The transverse-field Ising model on a 12-site fragment of the kagome lattice, at Γ = 4

With Pauli matrices on 12 sites, H = C − Γ Σ Xᵢ and C = Σ J ZᵢZⱼ over 16 bonds:
J = −1 on 1–3, 1–4, 2–5, 2–6, 3–4, 4–5, 4–7, 5–6, 5–7, 7–8, 7–9, 8–9, 9–10, 9–11, 10–11, 11–12
Bound the lowest energy E₀.

Bounds are rounded outwards (lower ones down, upper ones up), and the values g(b) are rounded down before they are summed. Errors come from the printed bounds.

C is least, −16, in 2 configurations, such as all up. So −16 − 12×4 = −64 ≤ E₀ ≤ −48, the energy with every X = 1. Give each site half of its bonds' energy, of size at most ½Σ|J|. Xᵢ anticommutes with that, so E₀ ≥ −√(4² + 0.5²) − 6×√(4² + 1²) − √(4² + 1.5²) − 4×√(4² + 2²) ≥ −50.931.

No off-diagonal element is positive, so E₀ ≥ min Hψ/ψ over configurations, for any ψ > 0 (Barta). Take ψ = r^(C/2) with r = 0.8754. If flipping site i raises C by 2bᵢ, then Hψ/ψ = Σ g(bᵢ) with g(b) = −b/2 − 4×0.8754ᵇ, which is at least −4.35 at b = 4, −4.184 at 3, −4.066 at 2, −4.002 at 1, −4 at 0, −4.07 at −1, −4.22 at −2, −4.463 at −3, −4.812 at −4. The worst configuration at each value of C:
C | configurations | down spins of the worst | Hψ/ψ
−16 | 2 | {} | 4g(4) + g(3) + 6g(2) + g(1) ≥ −49.982
−14 | 2 | {1…11} | 4g(4) + 6g(2) + g(1) + g(−1) ≥ −49.868
−12 | 30 | {1} | 3g(4) + g(3) + 5g(2) + g(1) + g(0) + g(−2) ≥ −49.786
−10 | 30 | {11} | 3g(4) + 6g(2) + g(0) + g(−1) + g(−3) ≥ −49.979
−8 | 180 | {9} | 2g(4) + 5g(2) + 2g(1) + 2g(0) + g(−4) ≥ −49.846
−6 | 180 | {1…8,10,11} | 2g(4) + 5g(2) + 2g(0) + 2g(−1) + g(−4) ≥ −49.982
−4 | 540 | {2,4} | g(4) + g(3) + 3g(2) + g(1) + 4g(0) + g(−2) + g(−4) ≥ −49.766
−2 | 540 | {1…5,7,8,10,11} | g(4) + 4g(2) + 3g(0) + 2g(−1) + g(−2) + g(−4) ≥ −49.786
0 | 810 | {4,9} | 3g(2) + 2g(1) + 5g(0) + 2g(−4) ≥ −49.826
2 | 810 | {1,2,3,4,6,7,8,10,11} | 3g(2) + 5g(0) + 2g(−1) + 2g(−4) ≥ −49.962
4 | 486 | {2,4,9} | 2g(1) + 7g(0) + g(−2) + 2g(−4) ≥ −49.848
6 | 486 | {1,3,5,7,8,10,11} | 7g(0) + 2g(−1) + g(−2) + 2g(−4) ≥ −49.984
So Barta's bound is E₀ ≥ −49.984.

The eigenvector certifies −49.13271 ≤ E₀ ≤ −49.13270. It has mean X ≈ 0.97, and weight ≈ 0.0042 on the 2 minima of C. Optimized Barta and Rayleigh bounds, with sizes counted after symmetry, and errors from that upper end relative to the 1.1327 that it gains below −48:
  log ψ ∝ C (1 parameter): −49.978 (75%) and −49.1244 (0.73%)
  a weight per bond (11 parameters): −49.814 (60%) and −49.1246 (0.72%)
  + ZᵢZⱼ at distance 2 (21 parameters, 0.3 s): −49.359 (20%) and −49.13244 (0.023%)
  + all ZᵢZⱼ (32 parameters, 0.2 s): −49.218 (7.5%) and −49.13262 (<0.01%)
  + any function of each bᵢ (39 parameters, 0.2 s): −49.148 (1.4%) and −49.13269 (<0.01%)
Minimizing ⟨H⟩ subject only to ⟨O†O⟩ ≥ 0 needs no enumeration. It gives −49.158 (2.2%; 104 moments) with O spanned by 1 and single Paulis, −49.158 (2.2%; 221 moments) with bond ZZ too and −49.13281 (<0.01%; 1243 moments, 1 s) with all bond strings.

The two simple lower bounds at other fields, each retuned:
Γ | anticommutation ≥ | r | Barta ≥ | E₀ ≤
0.25 | −16.33 | 0.43 | −16.44 | −16.16
1 | −20.36 | 0.633 | −19.94 | −18.63
3 | −39.80 | 0.8364 | −38.74 | −37.58
10 | −121.22 | 0.9497 | −120.74 | −120.41